The best order of 6 unequal ions in a linear harmonic trap

6 classical particles move on the x axis: 3 of kind A (charge q = 2, trap energy 0.5x²), 2 of kind B (charge q = 6, trap energy 0.5x²) and 1 of kind C (charge q = 9, trap energy 0.5x²). A pair at distance r adds qq′/r. Find the order in the ground state, and enclose its energy E₀.

Bounds, including the cost of other orders, are rounded outwards (lower ones down, upper ones up), and the closest rival's energy down and its slack up. Percentages come from the printed bounds.

Clusters first. Write each trap energy as kx²/2. The k total 6, so Lagrange's identity bounds the trap energy below by Σ_pairs kk′r²/12, and each pair can be minimized alone.
pair | number | energy | best r | minimum
AA | 3 | (1/12)r² + 4/r | 2.884 | 2.0801
AB | 6 | (1/12)r² + 12/r | 4.16 | 4.3267
AC | 3 | (1/12)r² + 18/r | 4.762 | 5.6696
BB | 1 | (1/12)r² + 36/r | 6 | 9.0000
BC | 2 | (1/12)r² + 54/r | 6.868 | 11.7933
So E₀ ≥ 81.79. The sum of a triple's three such pair energies has the minimum (certified as below) AAA 6.962 (×1), AAB 11.466 (×6), AAC 14.154 (×3), BAB 18.124 (×3), BAC 22.157 (×6), BBC 35.730 (×1). Each pair lies in 4 triples, and dividing the total by 4 gives E₀ ≥ 85.31. The 15 clusters of 4, divided by 6, give 89.02. The 6 clusters of 5, divided by 4, give 92.97.

In a fixed order each pair energy is convex in x′ − x, so it lies above its tangent at trial positions, a constant force qq′/r². The particles then decouple. With G the net force on one from the others, minimizing kx²/2 − Gx gives E ≥ E_trial − Σ (kx − G)²/(2k) for that whole order. Take BBAAAC at −5.3, −2.3, −0.4, 0.8, 2.1, 5.1. For each later particle, a row gives the distance, the pair energy and the force on that particle.
B₁ | 3, 12, 4 | 4.9, 2.449, 0.5 | 6.1, 1.967, 0.322 | 7.4, 1.622, 0.219 | 10.4, 5.192, 0.499
B₂ | 1.9, 6.316, 3.324 | 3.1, 3.871, 1.249 | 4.4, 2.727, 0.62 | 7.4, 7.297, 0.986
A₃ | 1.2, 3.333, 2.778 | 2.5, 1.6, 0.64 | 5.5, 3.273, 0.595
A₄ | 1.3, 3.077, 2.367 | 4.3, 4.186, 0.973
A₅ | 3, 6, 2
particle | G | kx | slack
B₁ | −5.54 | −5.3 | 0.029
B₂ | −2.179 | −2.3 | 0.0073
A₃ | −0.189 | −0.4 | 0.022
A₄ | 1.009 | 0.8 | 0.022
A₅ | 1.846 | 2.1 | 0.032
C₆ | 5.053 | 5.1 | 0.0011
The rows' pair energies sum to 23.23 + 20.211 + 8.206 + 7.263 + 6, and the trap adds 32.300. The minimum for BBAAAC is therefore in [97.09, 97.22].

trial for BBAAAC | lower | upper | gap/E₀
equal spacing 2.1 from −5.25, matched to the equilibrium | 48 | 105 | 59%
equilibrium rounded to 0.1 | 97.09 | 97.22 | 0.13%
equilibrium rounded to 0.01 | 97.19334 | 97.19407 | 0.00075%
equilibrium rounded to 0.001 | 97.193902 | 97.193942 | 4.1×10⁻⁵%
Measured from the final upper bound, the cluster bounds leave 16%, 12%, 8.4% and 4.3%.

The closest rival, BAAABC, taken at −4.7, −2.2, −1, 0.2, 2.1, 5.7, has the unbalanced forces 0.126, −0.29, 0.227, −0.147, −0.266, 0.25, so it can't go below its energy less its slack, 97.962 − 0.154 = 97.808. Certifying all 30 orders (up to reflection) at their equilibria, in interval arithmetic, took 0.07 s. The table has the lowest 14 and the highest two.
rank | order | spacings | E, at least
1 | BBAAAC | 3.06, 1.92, 1.19, 1.25, 3.00 | 97.193938
2 | BAAABC | 2.44, 1.23, 1.18, 1.90, 3.68 | 97.943
3 | BABAAC | 2.46, 1.78, 1.77, 1.26, 3.01 | 99.35
4 | BAABAC | 2.44, 1.24, 1.75, 1.82, 3.04 | 99.59
5 | BAAACB | 2.45, 1.23, 1.19, 2.25, 3.42 | 102.18
6 | ABAABC | 1.79, 1.93, 1.20, 1.91, 3.67 | 104.38
7 | BAACAB | 2.46, 1.25, 2.06, 2.07, 2.50 | 105.35
8 | ABABAC | 1.77, 1.95, 1.78, 1.80, 3.04 | 106.33
9 | ABBAAC | 1.74, 2.57, 1.75, 1.25, 3.01 | 106.54
10 | ACAABB | 2.04, 2.32, 1.22, 1.94, 3.04 | 107.55
11 | AABABC | 1.30, 1.65, 1.81, 1.94, 3.65 | 107.82
12 | ABAACB | 1.78, 1.94, 1.21, 2.27, 3.39 | 108.79
13 | AAABBC | 1.31, 1.15, 1.65, 2.60, 3.63 | 109.38
14 | ACABAB | 2.01, 2.36, 1.83, 1.75, 2.45 | 110.18
29 | AACBBA | 1.27, 1.85, 2.86, 2.53, 1.69 | 124.03
30 | AABCBA | 1.26, 1.58, 2.81, 2.87, 1.68 | 124.83
The first equilibrium's energy is at most 97.193939. So 97.193938 ≤ E₀ ≤ 97.193939, and the ground state is BBAAAC. Any inequivalent order costs at least 0.74 more, about 0.76% of E₀.